Lattice gas on the breathing kagome lattice, with V₁, V₂ and V₄

The infinite breathing kagome lattice has sites (0,0), (2,0), (0,2), repeated with periods (5,0) and (0,5), with metric R² = x² + xy + y². Each site has an occupation n = 0 or 1, and H = Σ V nᵢnⱼ, counting each pair once, with couplings labelled by symmetry class.

class | R² | example | pairs per site
1 | 4 | (0,0) to (2,0) | 1
2 | 9 | (−3,0) to (0,0) | 1
4 | 25 | (0,0) to (5,0) | 2

Bound the least energy per site E₀ at each density θ from 0 to 1/2, for (V₁, V₂, V₄) = (3, 2, −1), (20, −6, 9), (6, 1, 3) and (20, 2, 3).

With spatial averages θ = ⟨n⟩ and P = ⟨nᵢnⱼ⟩, the energy per site is E = V₁P₁ + V₂P₂ + 2V₄P₄. An inequality that holds in every state of a small cluster can be averaged over all the cluster's symmetry images. That makes it a linear constraint on these moments in any configuration, periodic or not. Below, a, b, c, … are the values on a cluster's sites, in order, and brackets give the classes of their pairs. Coexisting domains of two structures attain the chord between their points (θ, E). Kanamori's method proves a chord to be E₀ by writing E minus the chord as a sum of nonnegative terms.

For (3, 2, −1), E = 3P₁ + 2P₂ − 2P₄. A search of periodic cells suggests these structures, with moments (θ, P₁, P₂, P₄):
I: the empty lattice; (0, 0, 0, 0); E = 0
II: particles only where y ≡ 2 mod 5 (3-site cell); (1/3, 0, 0, 1/3); E = −2/3
III: vacancies only where x ≡ 2 mod 5 (3-site cell); (2/3, 1/3, 1/3, 2/3); E = 1/3

On the pair a (0,0), b (5,0) [in class 4], L₁ = ⟨b(1−a)⟩ = θ − P₄ ≥ 0.
Chord I–II is exact, as E + 2θ = 2L₁ + 3P₁ + 2P₂ ≥ 0.
On the equilateral triangle a (0,−3), b (−3,0), c (0,0) [all pairs in class 2], the integer N = a+b+c has ⟨N⟩ = 3θ and ⟨N²⟩ = 3θ + 6P₂, so (N−1)(N−2) ≥ 0 gives L₂ = 1 − 3θ + 3P₂ ≥ 0.
On (0,0), (2,0), (0,2) [all pairs in class 1], (a+b+c−1)(a+b+c−2) ≥ 0 gives L₃ = 1 − 3θ + 3P₁ ≥ 0.
Chord II–III is exact, as E − (3θ − 5/3) = 2L₁ + (2/3)L₂ + L₃ ≥ 0.

So at chemical potential μ the ground state has θ = 1/3 for −2 < μ < 3. A linear program at fixed θ also bounds E₀, starting from the range that the one-site moment leaves each term alone (Fréchet's inequalities). At the θ of II these already give E₀ ≥ −2/3, which it attains. The L add nothing there.

For (20, −6, 9), E = 20P₁ − 6P₂ + 18P₄. The candidates are:
I: θ = 0, E = 0
IV: particles only where x − y ≡ 0 mod 3 (9-site cell); (1/3, 0, 1/3, 0); E = −2
V: particles only at (0,−3), (5,−3), (−3,0), (0,0), (−3,5), with periods (10,0), (0,10) (12-site cell); (5/12, 1/12, 1/4, 0); E = 1/6
VI: particles only at (0,0), (0,2), (5,2), (−3,5), (2,5), (5,5), with periods (10,0), (0,10) (12-site cell); (1/2, 1/6, 1/3, 1/12); E = 17/6

On (−3,0), (0,0) [in class 2], L₄ = ⟨a(1−b)⟩ = θ − P₂ ≥ 0.
Chord I–IV is exact, as E + 6θ = 6L₄ + 20P₁ + 18P₄ ≥ 0.
On a (0,−3), b (−3,0), c (2,0), d (0,2) [cd in class 1; ab in 2; bc, da in 4], one of a = b, b ≠ c, c ≠ d, d ≠ a must fail. Their failure rates obey (2θ − 2P₂) + 2(1 − 2θ + 2P₄) + (1 − 2θ + 2P₁) ≥ 1, or L₅ = 1 − 2θ + P₁ − P₂ + 2P₄ ≥ 0.
Chord IV–V is exact, as E − (26θ − 32/3) = (14/3)L₃ + 6L₅ + 6P₄ ≥ 0.
On a (5,−3), b (0,0), c (2,0), d (5,0), e (7,0), f (0,2), g (5,2), k (0,5), add these lines, whose means follow the arrows:
  2a − f − 3e − 4g − 5(b + d) − 6c → −22θ
  3(bc + de) + 2(dg + eg) + cf → 11P₁
  3cd − (ac + ad) → P₂
  4ce + 3(bd + bk) → 10P₄
  2cg − (ab + ae) → 0, in a further class 3, with R² = 19
  2bg + ef − 3ek → 0, in a further class 5, with R² = 39
Over 2⁸ states the least sum is −8, so L₆ = 8 − 22θ + 11P₁ + P₂ + 10P₄ ≥ 0.
Chord V–VI is exact, as E − (32θ − 79/6) = (8/3)L₃ + (13/2)L₅ + (1/2)L₆ ≥ 0.
So θ = 1/3 for −6 < μ < 26 and θ = 5/12 for 26 < μ < 32.

For (6, 1, 3), E = 6P₁ + P₂ + 6P₄. The candidates are:
I: θ = 0, E = 0
VII: particles only where x − y ≡ 0, 7, 8 mod 15 (9-site cell); (1/3, 0, 0, 0); E = 0
V: θ = 5/12, E = 3/4
VIII: particles only at (0,0), (2,0), (0,2), (5,2), (2,5), (5,5), with periods (10,0), (0,10) (12-site cell); (1/2, 1/4, 1/4, 0); E = 7/4

Chord I–VII is exact, as E = 6P₁ + P₂ + 6P₄ ≥ 0.
On a (0,0), b (2,0), c (5,0), d (7,0), e (0,2), f (0,5), g (0,7), add:
  −3(c + d + f + g) − 6a − 9(b + e) → −36θ
  6be + 3(ab + ae + cd + fg) → 18P₁
  3(bc + ef) → 6P₂
  5(bd + eg) + 3(ac + af) → 16P₄
  2(bg + de) − 2(cg + df) → 0, in class 5
  ad + ag − 2dg → 0, in a further class 6′, with R² = 49
Over 2⁷ states the least sum is −12, so L₇ = 6 − 18θ + 9P₁ + 3P₂ + 8P₄ ≥ 0.
Chord VII–V is exact, as E − (9θ − 3) = L₃ + (1/3)L₇ + (10/3)P₄ ≥ 0.
Chord V–VIII is exact, as E − (12θ − 17/4) = (7/12)L₅ + (1/12)L₆ + (1/2)L₇ ≥ 0.
So θ = 1/3 for 0 < μ < 9 and θ = 5/12 for 9 < μ < 12. At θ = 5/12 the linear program's bound, with Fréchet's inequalities always kept, drops from 3/4 to 89/132 without L₇. No other single L matters there.

For (20, 2, 3), E = 20P₁ + 2P₂ + 6P₄. The candidates are:
I: θ = 0, E = 0
VII: θ = 1/3, E = 0
V: θ = 5/12, E = 13/6
VI: θ = 1/2, E = 9/2

Chord I–VII is exact, as E = 20P₁ + 2P₂ + 6P₄ ≥ 0.
Chord VII–V is exact, as E − (26θ − 26/3) = (14/3)L₃ + (2/3)L₇ + (2/3)P₄ ≥ 0.
On a (0,0), b (2,0), c (5,0), d (7,0), e (0,2), f (5,2), g (0,5), k (2,5), l (0,7), add:
  −2(a + b + c + d + e + f + g + k + l) → −18θ
  ab + ae + be + cd + cf + df + gk + gl + kl → 9P₁
  bc + eg + fk → 3P₂
  ac + ag + bd + dk + el + fl → 6P₄
Over 2⁹ states the least sum is −6, so L₈ = 2 − 6θ + 3P₁ + P₂ + 2P₄ ≥ 0.
Chord V–VI is exact, as E − (28θ − 19/2) = 4L₃ + (1/2)L₅ + (5/2)L₈ ≥ 0.
So θ = 1/3 for 0 < μ < 26 and θ = 5/12 for 26 < μ < 28.

The searches whose results were kept took 0.6 s.